Bounds on BeHe₂⁶⁺ (line with spacings R and 2R, R = 1 bohr) carried over from other molecules

Two electrons move in the continuum around fixed nuclei: Be, He(1) and He(2) lie on a line in that order, with spacings R and 2R, where R = 1. In atomic units Ĥ = h₁ + h₂ + 1/r₁₂, with h = −∇²/2 − 4/r_Be − 2/r_He(1) − 2/r_He(2). Energies omit the nuclear repulsion, 8/1 + 4/2 + 8/3 ≈ 12.667. The point group is C∞v, of whose rotations about the z axis only multiples of 45° are used to sort the states. How well do certified results for other charges and sizes bound the energy E of its lowest singlet and triplet, with no new integral?

Bounds are rounded outwards (lower ones down, upper ones up), with L/κ and its weighted sum rounded down. Percentages come from the printed numbers.

Let another molecule have the certified lower bound L, and fit on some of these centres when enlarged κ times. Scaling gives κT − ΣZ/r + 1/r₁₂ ≥ L/κ with its charges Z, where T is the kinetic energy. From a library of solved molecules of comparable charge and size, a linear program picks some, with weights w that use no more repulsion than Ĥ has (Σw ≤ 1), and leave a share t = 1 − Σwκ ≥ 0 of T. If charges totalling z are still missing, they and tT are bounded like a hydrogenic atom, which costs z²/t for singlets and 5z²/(8t) for triplets. Then E is at least Σ wL/κ less that cost. Each row names a molecule, its charges and the centres that it is put on, and κ is the first two centres' distance here over that in the molecule (rounded up if irrational).

singlets of diatomics | L | κ | Z at Be | Z at He(1) | Z at He(2) | L/κ | w
Be₂⁶⁺ (4, 4) on Be, He(2) | −18.805 | 3/2.5 = 1.2 | 4 | 0 | 4 | −15.671 | 0.5
B₂⁸⁺ (5, 5) on Be, He(1) | −34.558 | 1/1 = 1 | 5 | 5 | 0 | −34.558 | 0.4
weighted sum |  | 1 | 4 | 2 | 2 | −21.6587 | 0.9

No charge is missing, so E ≥ −21.6587.

singlets of up to three centres | L | κ | Z at Be | Z at He(1) | Z at He(2) | L/κ | w
BeLiH⁶⁺ (4, 1, 3) on Be, He(1), He(2) | −17.704 | 1/1 = 1 | 4 | 1 | 3 | −17.704 | 0.5
BeLiH⁶⁺ (4, 3, 1) on Be, He(1), He(2) | −20.918 | 1/1 = 1 | 4 | 3 | 1 | −20.918 | 0.5
weighted sum |  | 1 | 4 | 2 | 2 | −19.3110 | 1

No charge is missing, so E ≥ −19.3110. From above, the library's best singlet trial function for this shape, that of BeHeH⁵⁺ (4, 2, 1) on Be, He(1), He(2), with κ = 1, has T ≤ 13.310, 1/r₁₂ ≤ 2.125 and Σ1/r ≥ 7.199 at Be, 2.218 at He(1) and 0.686 at He(2), so E ≤ 13.310 + (2.125 − 4·7.199 − 2·2.218 − 2·0.686) ≤ −19.169.

triplets of diatomics | L | κ | Z at Be | Z at He(1) | Z at He(2) | L/κ | w
Be₂⁶⁺ (4, 4) on He(1), He(2) | −18.805 | 2/2.5 = 0.8 | 0 | 4 | 4 | −23.507 | 0.125
BLi⁶⁺ (5, 3) on Be, He(2) | −19.815 | 3/2.5 = 1.2 | 5 | 0 | 3 | −16.513 | 0.5
B₂⁸⁺ (5, 5) on Be, He(1) | −34.001 | 1/1 = 1 | 5 | 5 | 0 | −34.001 | 0.3
weighted sum |  | 1 | 4 | 2 | 2 | −21.3952 | 0.925

No charge is missing, so E ≥ −21.3952.

triplets of up to three centres | L | κ | Z at Be | Z at He(1) | Z at He(2) | L/κ | w
Li₂He⁶⁺ (3, 3, 2) on Be, He(1), He(2) | −15.237 | 1/1 = 1 | 3 | 3 | 2 | −15.237 | 0.5
BHeH⁶⁺ (5, 1, 2) on Be, He(1), He(2) | −18.690 | 1/1 = 1 | 5 | 1 | 2 | −18.690 | 0.5
weighted sum |  | 1 | 4 | 2 | 2 | −16.9635 | 1

No charge is missing, so E ≥ −16.9635. From above, the library's best triplet trial function for this shape, that of BeHeH⁵⁺ (4, 2, 1) on Be, He(1), He(2), with κ = 1, has T ≤ 11.663, 1/r₁₂ ≤ 0.941 and Σ1/r ≥ 5.094 at Be, 3.336 at He(1) and 0.826 at He(2), so E ≤ 11.663 + (0.941 − 4·5.094 − 2·3.336 − 2·0.826) ≤ −16.096.

Solving this system directly shows the losses. In brackets is each bound's distance from the direct upper bound, relative to the ionization energy (the ion's ground energy, from a separate trial function, less this level's upper bound: −10.727 + 19.171 = 8.444 for ¹Σ⁺, −10.727 + 16.108 = 5.381 for ³Σ⁺):

spin | direct enclosure | direct, without electron repulsion | carried lower bounds | carried upper bound
singlet | [−19.1719699, −19.1719593] | −21.524 (28%) | −21.6587 (29%), −19.3110 (1.6%) | −19.169 (0.035%)
triplet | [−16.108219, −16.108043] | −17.100 (18%) | −21.3952 (98%), −16.9635 (16%) | −16.096 (0.22%)

The carried bounds alone put the triplet at least 2.2055 above the singlet.